Error bounds on the dipole moment μ_z of triplet PCl

PCl has a bond of 2.03 Å, with z pointing from P to Cl. Ĥ is the Coulomb Hamiltonian of 12 electrons (20 more are frozen) in 8 orbitals: 7σ² 8σ² 3π⁴ 9σ² 4π² of Hartree–Fock (ROHF) in cc-pVTZ, and the virtual combination closest to the STO-3G space. Its rounded integrals define a finite-basis problem, not the continuum one. Energies are in mEh, with totals counted from E(ROHF) = −800.263 Eh. The spin-averaged Fock levels are 7σ −1123 (87% on Cl), 8σ −746 (68% on P), 3π −499 (95% on Cl), 9σ −497, 4π −160 (95% on P) and 10σ 255 (69% on P). Percentages are uncertified weights of orbitals on atoms and, below, of vectors in excitations i → a of the ROHF determinant (only the largest are listed).

ψ is the lowest of 96 ³A₂ states (in C₂v), and A is the dipole moment μ_z, Σqz over all charges q, about the centre of nuclear charge (in D). Operators are projected on these states. Atomic orbitals are the valence STO-3G functions, projected on the active orbitals and Löwdin-orthogonalized. Enclose ⟨A⟩ in ψ from the means E, a and standard deviations σ, Δ of Ĥ, A in trial states φ: Ritz vectors in the Hartree–Fock determinant's Krylov spaces. A sharp floor under the second level may be used. Bounds are rounded outwards. Widths are taken from the printed bounds; other table entries, intermediate steps and diagnostics use unrounded values.

As an exception, ratios quoted in the text come from the printed numbers. Bounds on sin θ and the margin after ± are rounded up, and the worst-case cos θ down.

The one-electron matrix of A has the rounded eigenvalues −6.92, −4.39 (×2), −2.24, 2.75, 5.29 (×2), 8, and the frozen electrons add 6.09. Filling the unrounded ones from either end with 7 up spins and 5 down spins gives A₋ = −13.8 ≤ A ≤ A₊ = 35.5. Shell by shell, ROHF gives 6.090 (frozen electrons) − 2×3.288 (7σ) + 2×1.612 (8σ) − 4×3.968 (3π) + 2×1.211 (9σ) + 2×4.868 (4π) ≈ −0.98. The determinant's Δ² = 2×4.14² (9σ → 10σ) + 2×1.98² (3π → 4π) + … ≈ 6.50², and its σ² = 148² is 33% 9σ² → 10σ², 20% 8σ² → 10σ² and 17% 3π 9σ → 4π 10σ. The second ³A₂ level (91% 3π → 4π), rounded down, is β = 229. A verified Cholesky factorization of Ĥ − β plus a rank-one term proves that only ψ lies below it (this step needs the whole matrix, and is not timed below).

Write ψ = φ cos θ + χ sin θ, with χ ⊥ φ. Any admixture of levels above β adds to the spread of φ's energy, so (Temple, Eckart) tan θ ≤ σ/(β − E), which for Krylov 2 is 57.08/(229 + 16.4): at worst, sin θ = 0.227 and cos θ = 0.9738. If B ⪰ 0 has mean b in φ, Cauchy–Schwarz gives ⟨B⟩ ≥ ⟨ψ|B|φ⟩²/b ≥ (b cos θ − Δ sin θ)²/b for a positive bracket (Weinhold). Here a = −0.91 and Δ = 5.999. For B = A + 13.8 the bracket is 12.89×0.9738 − 5.999×0.227 = 11.19, so ⟨A⟩ ≥ −13.8 + 11.19²/12.89 ≈ −4.1. For B = 35.5 − A the bracket is 36.41×0.9738 − 5.999×0.227 = 34.09, so ⟨A⟩ ≤ 35.5 − 34.09²/36.41 ≈ 3.6. Without Δ, the bound a ± (A₊ − A₋) sin θ = −0.91 ± 11.2 is 2.9 times as wide.

The same steps for each trial state, with the milliseconds taken to find it, give:
φ | dimension | ms | E | σ | a | Δ | sin θ ≤ | lower | upper
ROHF | 1 | <0.1 | 0.0 | 148 | −0.98 | 6.50 | 0.543 | −9.8 | 15.4
Krylov 2 | 2 | 0.1 | −16.4 | 57.1 | −0.91 | 6.00 | 0.227 | −4.1 | 3.6
Krylov 4 | 4 | 0.2 | −18.9 | 17.2 | −0.74 | 5.87 | 0.0691 | −1.7 | 0.3
Krylov 6 | 6 | 0.2 | −19.2 | 8.20 | −0.63 | 5.91 | 0.0331 | −1.03 | −0.19
Krylov 8 | 8 | 0.3 | −19.3 | 2.90 | −0.57 | 5.93 | 0.0117 | −0.72 | −0.42
Krylov 12 | 12 | 0.4 | −19.3 | 0.249 | −0.582 | 5.93 | 0.00101 | −0.595 | −0.570
Krylov 16 | 16 | 0.5 | −19.3 | 0.0172 | −0.5817 | 5.93 | 6.94×10⁻⁵ | −0.5826 | −0.5808

The ROHF value, −0.97552, is first excluded by Krylov 8, and Krylov 16 proves that correlation in this space raises ⟨A⟩ by 0.3929 to 0.3948 D. ⟨A⟩ is negative, as Krylov 6 is the first to prove, so that the Cl end is the negative one. The width at Krylov 16 is 0.46% of 0.394, the distance from ROHF's −0.976 to the uncertified true −0.582.

Diagonalization (uncertified) gives E₀ = −19.26 and ⟨A⟩ = −0.58162, and locates the slack. For some of the trial states, the table compares the bound on sin θ that an exact E₀ would allow with the true value, and then shows what the error χ is made of and how much it changes ⟨A⟩:
φ | E − E₀ | Eckart's √((E − E₀)/(β − E₀)) | true sin θ | χ | unsigned cosine of χ and (A − a)φ | linear term, sin 2θ ⟨χ, Aφ⟩ | ⟨A⟩ − a
Krylov 2 | 2.8 | 0.11 | 0.065 | 60% singles | 0.41 | 0.32 | 0.33
Krylov 4 | 0.32 | 0.036 | 0.029 | 87% singles | 0.46 | 0.16 | 0.16
Krylov 6 | 0.077 | 0.018 | 0.014 | 90% singles | 0.25 | 0.043 | 0.044
Krylov 8 | 0.0081 | 0.0058 | 0.0041 | 84% singles | 0.24 | −0.012 | −0.011
Krylov 12 | 5.1×10⁻⁵ | 0.00046 | 0.00027 | 71% singles | 0.19 | 0.00059 | 0.00059

At Krylov 4, the bound on sin θ is 2.4 times the truth: it allows for an error only 248 above E₀, while the root-mean-square excitation is 590.

With Krylov 16's sin θ ≤ 6.94×10⁻⁵, other observables are bounded too:
observable | range | ROHF | a | Δ | lower | upper
valence population of Cl, the number of electrons in its atomic orbitals | [4, 8] | 7.2795 | 7.23424 | 0.657 | 7.23414 | 7.23434
spin population of Cl, n↑ − n↓ on that atom for the largest S_z | [−1, 3] | 0.1018 | 0.09793 | 0.595 | 0.09784 | 0.09801

Varying P–Cl, with new orbitals, Krylov 16 gives:
P–Cl | β − E | σ | sin θ ≤ | range | a | Δ | lower | upper
1.80 Å | 294 | 0.00372 | 1.27×10⁻⁵ | [−12.4, 32.6] | 0.67069 | 5.57 | 0.67054 | 0.67083
2.03 Å | 248 | 0.0172 | 6.94×10⁻⁵ | [−13.8, 35.5] | −0.5817 | 5.93 | −0.5826 | −0.5808
2.40 Å | 191 | 0.0850 | 0.000446 | [−15.8, 40.5] | −2.377 | 6.46 | −2.383 | −2.371
2.70 Å | 152 | 0.0874 | 0.000575 | [−17.3, 44.6] | −3.390 | 6.89 | −3.398 | −3.381
3.20 Å | 104 | 0.400 | 0.00385 | [−19.6, 51.7] | −3.91 | 7.60 | −3.97 | −3.84

So ⟨A⟩ falls at each step from 1.80 Å to 3.20 Å, and it has opposite signs at 1.80 Å and 2.03 Å.